How a Zeeman field on Cl polarizes the rest of HSCl

HSCl lies in the yz plane, with z pointing from S to Cl and H on the +y side. It has S–H = 1.36 Å, S–Cl = 2.09 Å and ∠HSCl = 95°. Ĥ is the Coulomb Hamiltonian of 14 electrons (20 more are frozen) in 9 orbitals: 9a′² 10a′² 11a′² 12a′² 3a″² 13a′² 4a″² of Hartree–Fock (RHF) in cc-pVDZ, and the 2 virtual combinations closest to the STO-3G space. Its rounded integrals define a finite-basis problem, not the continuum one. Energies are in Eh, with totals counted from E(RHF) = −857.599 Eh. The Fock levels are 9a′ −1.136 (73% on Cl), 10a′ −0.940 (59% on S), 11a′ −0.600 (47% on S), 12a′ −0.526 (55% on Cl), 3a″ −0.512 (74% on Cl), 13a′ −0.457 (77% on Cl), 4a″ −0.384 (72% on S), 14a′ 0.148 (61% on S) and 15a′ 0.367 (51% on H). Percentages are uncertified weights of orbitals on atoms and, below, of vectors in excitations i → a of the RHF determinant (only the largest are listed).

ψ is the lowest of 302 ¹A′ states (in Cs), with energy E₀. Let O_b be the valence spin S_z on atom b, in Löwdin-orthogonalized projections of the valence STO-3G functions. Adding −εO_a to Ĥ, where a is Cl, changes ⟨O_b⟩ by εR_b to first order. Bound R_b, first when b is H. Bounds are rounded outwards. Widths are taken from the printed bounds; other table entries, intermediate steps and diagnostics use unrounded values.

As an exception, the self-response's ratio to the uncoupled one comes from the printed numbers. Its range is rounded outwards.

R_b = 2⟨f|K⁻¹|g⟩, where K = Ĥ − E₀, and f and g are O_aψ and O_bψ, both triplets. An untimed diagonalization, then verified, supplies ψ and the gap in K ⪰ Δ for each symmetry in which f has a part:
symmetry | states | lowest state | Δ | f consists of | ‖f‖ | ‖g‖ | ⟨f, g⟩
³A′ | 322 | 93% 13a′ → 14a′ | 0.239 | 55% 12a′ → 14a′ and 21% 11a′ → 14a′ | 0.389 | 0.3879 | 0.0011

For any x and y, with residuals r = f − Kx and s = g − Ky, J = ⟨f, y⟩ + ⟨x, s⟩ is off by ⟨r|K⁻¹|s⟩. As ‖2K⁻¹ − 1/Δ‖ ≤ 1/Δ, R_b lies in 2J + (⟨r, s⟩ ± ‖r‖‖s‖)/Δ (Barnsley–Robinson). With x = y = 0 this is (0.001135 ± 0.3890×0.3879)/0.239 ≈ [−0.63, 0.64]. Taking x = f/ω, with f's mean excitation energy ω = 0.359, and y likewise, gives 0.0105 + (0.001500 ± 0.1972×0.1227)/0.239 ≈ [−0.09, 0.12]. Later rows make J stationary in larger spaces: the span of O_cψ over all atoms c, or excitations of the determinant. Widths are relative to the uncertified R_b = 0.0150.
x and y | dimension | ms | 2J | centre shift | ± | R_b | relative width | R_a
x = y = 0 | 0 | 0.6 | 0 | 0.005 | 0.631 | [−0.63, 0.64] | 8470% | [0.00, 1.27]
x ∝ f, y ∝ g | 1 | 0.6 | 0.01 | 0.006 | 0.101 | [−0.09, 0.12] | 1400% | [0.84, 1.17]
span of all O_cψ | 2 | 1 | 0.01 | 0.008 | 0.101 | [−0.09, 0.12] | 1400% | [0.84, 1.17]
singles | 10 | 1 | 0.011 | 0.012 | 0.179 | [−0.16, 0.21] | 2470% | [0.88, 1.37]
up to doubles | 72 | 2 | 0.01 | 0.016 | 0.159 | [−0.14, 0.19] | 2200% | [0.89, 1.32]
up to triples | 222 | 3 | 0.01496 | 0.00007 | 0.00077 | [0.0142, 0.0159] | 11% | [0.9624, 0.9652]

The 2 vectors made from the correlated ψ give an interval 1.6 times narrower than the 72 excitations of the determinant.

For all atoms, beside the uncertified sum over uncoupled RHF orbitals:
b | bonds from Cl | ⟨f, g⟩ | uncoupled | x ∝ f, y ∝ g | span of all O_cψ | up to triples | first of all the trial spaces to fix the sign
Cl | 0 | 0.1514 | 0.318 | [0.84, 1.17] | [0.84, 1.17] | [0.9624, 0.9652] | x ∝ f, y ∝ g
S | 1 | −0.1525 | −0.313 | [−1.20, −0.79] | [−1.23, −0.82] | [−0.9805, −0.9772] | x ∝ f, y ∝ g
H | 2 | 0.0011 | −0.005 | [−0.09, 0.12] | [−0.09, 0.12] | [0.0142, 0.0159] | up to triples

The signs provably alternate with the number of bonds. The uncoupled estimate has the wrong sign at H. By the best bounds on R_a, the self-response is 3.02 to 3.04 times the uncoupled one.